Slowest relaxation of a stirred mixture of 4 species

N particles react by
2A ⇌ B + C, k = 6 forward, 3 back
A + B ⇌ 2B, k = 6 forward, 3 back
A + B ⇌ B + D, k = 3 forward, 3 back
A + C ⇌ B + C, k = 2 forward, 1 back
A + D ⇌ C + D, k = 2 forward, 2 back
B + C ⇌ 2D, k = 2 forward, 4 back
at rates k·nn′/N, or k·n(n − 1)/N for like reactants. Bound the master equation's least nonzero decay rate Δ, over all compositions, as N → ∞.

All bounds are rounded outwards (lower ones down, upper ones up). The percentage width comes from the printed bounds.

Write dp/dt = −Hp/N. Detailed balance holds at A:B:C:D = 1:2:1:1, so H is similar to a sum of positive terms hᵢⱼ, one for each pair of particles. Two particles: H = [[12,0,−3,0], [0,2,−1,0], [−12,−2,6,−8], [0,0,−2,8]] on AA,AC,BC,DD; H = [[9,−6,−3], [−6,6,0], [−3,0,3]] on AB,BB,BD; H = [[2,−2], [−2,2]] on AD,CD; and H = 0 on any other pair. So a pair term has norm at most 16.345.

Upper bounds. The fractions obey a′ = −12a² − 9ab − 2ac − 2ad + 3b² + 7bc + 3bd + 2cd, b′ = 6a² + 6ab + 2ac − 3b² − 6bc + 4d², c′ = 6a² + 2ad − 5bc − 2cd + 4d², d′ = 3ab + 4bc − 3bd − 8d². Near an equilibrium, linear observables are eigenfunctions up to an error of order 1/√N, so each nonzero eigenvalue x of the linearized dynamics is at least Δ. Among the species present, its matrix is minus the Jacobian. For absent species it is instead minus the rate matrix of one such particle in that background, which counts as lost when a reaction leaves two of them. For example, by composition A:B:C:D,
0:0:1:0 has [[2,−1,0,0], [−2,6,0,0], [0,0,0,0], [0,0,0,2]], x(x − 2)(x² − 8x + 10) = 0, so Δ ≤ 4 − √6 ≤ 1.551.
1:2:1:1 has [[46,−13,−14,−6], [−26,12,10,−8], [−14,5,12,−8], [−6,−4,−8,22]]/5, x(25x³ − 460x² + 2072x − 1556) = 0, so Δ ≤ 0.9354.

Lower bounds. H² sums products of pair terms that coincide (≥ 0), share one particle (T) or are disjoint (R ≥ 0). If T + tR ≥ κH for n particles and some fixed t, averaging over the n-subsets of N particles gives T + tR(n − 3)/(N − 3) ≥ κH(N − 2)/(n − 2). For large N the left side is at most H², so Δ ≥ κ/(n − 2).

Lower bounds on Δ as n grows. Knabe's version uses only the n-particle gap ε and the pair term's norm, and the other columns are κ/(n − 2):
n | largest matrix | gap ε of H ≥ | Knabe (ε − 16.345)/(n − 2) | t = 0 | t = 1 | t = 100 | seconds
3 | 19 | 1.016 | none | fails (≈ −8.7) | fails (≈ −8.7) | fails (≈ −8.7) | 0.02
4 | 34 | 1.894 | none | fails (≈ −5.0) | fails (≈ −3.2) | fails (≈ −0.98) | 0.02
5 | 55 | 2.723 | none | fails (≈ −2.8) | fails (≈ −1.6) | 0.738 | 0.03
7 | 119 | 4.497 | none | fails (≈ −1.3) | fails (≈ −0.56) | 0.869 | 0.06
10 | 285 | 7.302 | none | fails (≈ −0.62) | fails (≈ −0.021) | 0.900 | 0.3

So 0.900 ≤ Δ ≤ 0.9354, a width of 3.8% of the upper bound. A worst state (uncertified) at n = 10, t = 100 has mean composition 18:40:24:18%, against 20:40:20:20% for the best equilibrium above.